Two electrons in He₃⁴⁺, with neighbouring nuclei 0.4 bohr apart

Nuclei of charges 2, 2 and 2 are fixed in that order on a line, 0.4 bohr apart. In atomic units and in the continuum, an electron has h = −∇²/2 − Σ Zₖ/rₖ. Bound the lowest level E of H = h₁ + h₂ + 1/r₁₂.

Final and intermediate bounds are rounded outwards (lower ones down, upper ones up). Gaps come from the printed bounds.

1. The united atom. Sharing the kinetic energy and the repulsion as 1/3, 1/3, 1/3 makes H an average of ions of charge 6. Their bare ground state has ⟨r₁₂⟩ = 35/96, so Bazley's projection gives E ≥ −36 + min(96/35, 27/2) = −1164/35 ≥ −33.26.

2. The two lowest levels e₁ and e₂ of h. With K = (κ² − ∇²)/2, each 1/rₖ is K/κ on e^(−κrₖ) and at most K/(2κ) on its K-orthogonal complement (Coulomb Sturmians). In K's inner product their normalized overlap is S = (1 + κd)e^(−κd) at distance d. So h's nth level is at least −κ²/2 if Σ Zₖ + λₙ ≤ 2κ, where λₙ is the nth largest eigenvalue of SₖₗZₗ.
At κ = 4.69, S is at most 0.4407 (d = 0.4) and 0.1116 (d = 0.8), and λ₁ is at most the largest row sum with the weights 0.77, 1, 0.77:
nuclei 1 and 3: 2 + (2·0.4407 + 1.54·0.1116)/0.77 ≤ 3.368
nucleus 2: 2 + 3.08·0.4407 ≤ 3.358
As 6 + 3.368 ≤ 2·4.69, e₁ ≥ −4.69²/2 ≥ −11.00.
At κ = 3.81, S, rounded up by less than 0.001, is 0.550 and 0.193, and by interlacing λ₂ is at most the largest absolute row sum after subtracting 0.549 from every S:
nuclei 1 and 3: 2·0.451 + 2·0.001 + 2·0.357 = 1.618
nucleus 2: 2·0.451 + 4·0.001 = 0.906
As 6 + 1.618 ≤ 2·3.81, e₂ ≥ −7.26. Without repulsion, E ≥ −2·11.00 = −22.

3. Projecting on the unknown orbital. With Δ = e₂ − e₁, the dipole sum rule limits each coordinate's variance in h's ground state to 1/(2Δ), so ⟨r₁₂⟩ ≤ √(3/Δ) for two electrons in it. Bazley's bound 2e₁ + min(√(Δ/3), Δ) rises with both levels, so their lower bounds may stand in.
E ≥ −2·11.00 + min(√(3.74/3), 3.74) ≥ −20.89.

4. A trial state. Put both electrons in (1 + s)e^(−s) at nucleus 2, with s = 4.5r. Its kinetic energy is (3/14)·4.5², its self-repulsion is (5373/12544)·4.5, and its potential is 4.5·v(s), with v = 1/s − (1/s + 19/14 + 5s/7 + s²/7)e^(−2s).
Charge 2 at the centre: v = 9/14.
Charge 4 at distance 0.4: s = 1.8 and v ≥ 0.45551.
So E ≤ (3/7)·4.5² − 9·(2·(9/14) + 4·0.45551) + (5373/12544)·4.5 ≤ −17.36.

Result: −20.89 ≤ E ≤ −17.36. Relative to the trial state's total binding, 17.36, the gaps are 91.6% (united atom), 26.7% (no repulsion) and 20.3% (sum rule). A Gaussian basis gives e₁ ≈ −10.01 and e₂ ≈ −5.40 (uncertified), with which step 3 would give −18.78.

Second case. Nuclei of charges 2, 2 and 2 are fixed in that order on a line, 0.6 bohr apart.

1. The united atom. As in the last case.

2. The two lowest levels e₁ and e₂ of h.
At κ = 4.39, S is at most 0.2609 (d = 0.6) and 0.0324 (d = 1.2), and λ₁ is at most the largest row sum with the weights 0.74, 1, 0.74:
nuclei 1 and 3: 2 + (2·0.2609 + 1.48·0.0324)/0.74 ≤ 2.770
nucleus 2: 2 + 2.96·0.2609 ≤ 2.773
As 6 + 2.773 ≤ 2·4.39, e₁ ≥ −4.39²/2 ≥ −9.64.
At κ = 3.96, S, rounded up by less than 0.001, is 0.314 and 0.050, and by interlacing λ₂ is at most the largest absolute row sum after subtracting 0.313 from every S:
nuclei 1 and 3: 2·0.687 + 2·0.001 + 2·0.264 = 1.904
nucleus 2: 2·0.687 + 4·0.001 = 1.378
As 6 + 1.904 ≤ 2·3.96, e₂ ≥ −7.85. Without repulsion, E ≥ −2·9.64 = −19.28.

3. Projecting on the unknown orbital.
E ≥ −2·9.64 + min(√(1.79/3), 1.79) ≥ −18.51.

4. A trial state. Put both electrons in (2 + s)e^(−s) at nucleus 2, with s = 3.4r. Its kinetic energy is (7/26)·3.4², its self-repulsion is (20405/43264)·3.4, and its potential is 3.4·v(s), with v = 1/s − (1/s + 33/26 + 7s/13 + s²/13)e^(−2s).
Charge 2 at the centre: v = 19/26.
Charge 4 at distance 0.6: s = 2.04 and v ≥ 0.43646.
So E ≤ (7/13)·3.4² − 6.8·(2·(19/26) + 4·0.43646) + (20405/43264)·3.4 ≤ −13.98.

Result: −18.51 ≤ E ≤ −13.98. Relative to the trial state's total binding, 13.98, the gaps are 138% (united atom), 37.9% (no repulsion) and 32.4% (sum rule). A Gaussian basis gives e₁ ≈ −8.15 and e₂ ≈ −5.31 (uncertified), with which step 3 would give −15.33.